Nine electrons with spin and two valleys in a two-dimensional parabolic dot

N = 9 electrons with spin and two valleys have H = Σ½(pᵢ² + rᵢ²) + ΣV(rᵢⱼ) on ℝ², in oscillator units, with V = 0.25/r for each of 36 pair distances r. E is the ground-state energy.

Bounds are rounded outwards (lower ones down, upper ones up), and the constants in the tangent and Onsager bounds in the safe direction. Gaps come from the printed numbers.

Filling shells gives 4 × 1 + 5 × 2 = 14 for V = 0, of which 13 is internal. Keeping fractions x of the internal kinetic energy and y of the trap leaves 13√(xy).

Tangent: convexity in r² gives 1/r ≥ 3/(2 × 1.95) − r²/(2 × 1.95³). Over 36 pairs that uses 9 × 0.25/1.95³ ≤ 0.30345 of the trap, so E ≥ 1 + 13√0.69655 + 13.5/1.95, at least 18.77.

Pairs: give them 0.3 of the kinetic energy and 0.55 of the trap, as 0.6p²/9 + 0.55r²/18 + 0.25/r each. Its levels are certified to be at least 0.3105 if even and 0.3389 if odd, and the Young diagram [4²,1] allows the most even pairs, (36 + 6)/2 = 21. So E ≥ 1 + 13√(0.7 × 0.45) + 21 × 0.3105 + 15 × 0.3389 ≥ 19.90. Giving them everything, as Hall and Post do, yields 19.68.

Onsager: centre a countercharge 9 on the centre of mass, ρ = 0, with surface density ∝ √(2.7² − ρ²). In the plane its potential is at least 6.75π(1 − ρ²/14.58)/2.7, and its self-energy is 24.3π/2.7. Spreading each electron on a sphere of radius 2.7/√27 costs at most √27/2.7. As field energy is positive, ΣV + 0.26935 × ½Σρᵢ² ≥ 0.25 × (42.411 − 17.321) up to rounding, so E ≥ 1 + 13√0.73065 + 6.272, at least 18.38.

From above, average the C(8, 5) determinants of least quanta at internal frequency Ω. By relative quanta q, with 1/r in units of √(πΩ/2):
q | pairs | ⟨1/r⟩ | product
0 | 117/7 | 1 | 16.714
1 | 225/14 | 1/2 | 8.036
2 | 45/14 | 1/2 | 1.607
The sum is 26.357, so the energy is 1 + 6.5(Ω + 1/Ω) + 8.258√Ω, and Ω = 0.76 gives E ≤ 21.70.

Relative to the shift 21.70 − 14, the gaps are 38% for the tangent, 23% for pairs and 43% for Onsager, so 19.90 ≤ E ≤ 21.70.

For other N:
N | free | tangent point | tangent bound | radius | Onsager | Ω | upper
4 | 4 | 1.55 | 5.01 | 2.3 | 4.64 | 0.76 | 5.76
8 | 12 | 1.95 | 15.78 | 2.65 | 15.34 | 0.77 | 18.15
10 | 16 | 2 | 21.87 | 2.7 | 21.57 | 0.75 | 25.42
18 | 38 | 2.35 | 55.31 | 3.05 | 56.98 | 0.72 | 65.39